Sums of squares for a spin-½ chain with XXZ and XX terms

Each site n ∈ ℤ has a spin ½, with Pauli matrices Xₙ, Yₙ, Zₙ, and

H = Σₙ [−XₙXₙ₊₁Zₙ₊₂ + 0.25 XₙXₙ₊₁].

Bound the ground-state energy per site, e, by writing H as a constant plus squares.

Bounds are rounded outwards (lower ones down, upper ones up), but values after ≈ are rounded to the nearest. Gaps come from the printed numbers.

Term by term, e ≥ −1.25. Anticommuting terms do better, with a term shared among its translates where that helps: (−0.5X₁X₂Z₃ − 0.5X₂X₃Z₄ + 0.25X₃X₄)² = 0.5625, so e ≥ −0.75.

A square A†A has a nonnegative mean, and a Pauli string's lies in [−1, 1]. Write ≃ for equality once summed over translates.
A = 8 + Z₃ + 3X₃X₄ − 4X₁X₂Z₃ − 4X₂X₃Z₄ − 3X₃X₄Z₅ has A†A = 115 + 16Z₃ − 18Z₅ − 8X₁X₂ + 48X₃X₄ − 64X₁X₂Z₃ − 64X₂X₃Z₄ − 48X₃X₄Z₅ ≃ 115 − 2Z₁ + 40X₁X₂ − 176X₁X₂Z₃.
The summand of H is then ≃ (1/176) A†A − 115/176 + (1/88) Z₁ + (1/44) X₁X₂, so e ≥ −115/176 − 1/88 − 1/44 = −11/16 ≈ −0.6875.

Matrix-product states of bond dimension χ give e ≤ −0.605 (χ = 2), −0.623 (χ = 4) and −0.624 (χ = 8 to 32). The best product state found has −0.5625, which puts the correlation energy at about 0.0615. Gaps to −0.624 below are fractions of that.

A semidefinite program finds the best squares built from all strings, of limited length, in a window of sites, with leftover terms of H bounded by their size:

most factors | most sites spanned | window | strings | e ≥ | gap | time
1 | 1 | 4 | 13 | −1.25 | 10× | 0.02 s
1 | 1 | 12 | 37 | −1.25 | 10× | 0.02 s
2 | 2 | 4 | 40 | −0.752 | 208% | 0.02 s
2 | 2 | 10 | 112 | −0.746 | 198% | 0.09 s
2 | 3 | 6 | 100 | −0.687 | 102% | 0.08 s
3 | 3 | 4 | 112 | −0.75001 | 205% | 0.05 s
3 | 3 | 6 | 208 | −0.644 | 33% | 0.5 s
2 | 3 | 10 | 184 | −0.684 | 98% | 0.4 s
3 | 3 | 8 | 304 | −0.641 | 28% | 3 s
3 | 4 | 6 | 397 | −0.642 | 29% | 2 s

So −0.641 ≤ e ≤ −0.624. The lower bound comes from the row (3, 3, 8), by a separate certificate that is not printed.

uncertified mean | best row's optimum | trial state
XₙXₙ₊₁Zₙ₊₂ | 0.514 | 0.469
XₙXₙ₊₁ | −0.506 | −0.621
Zₙ | −0.360 | −0.437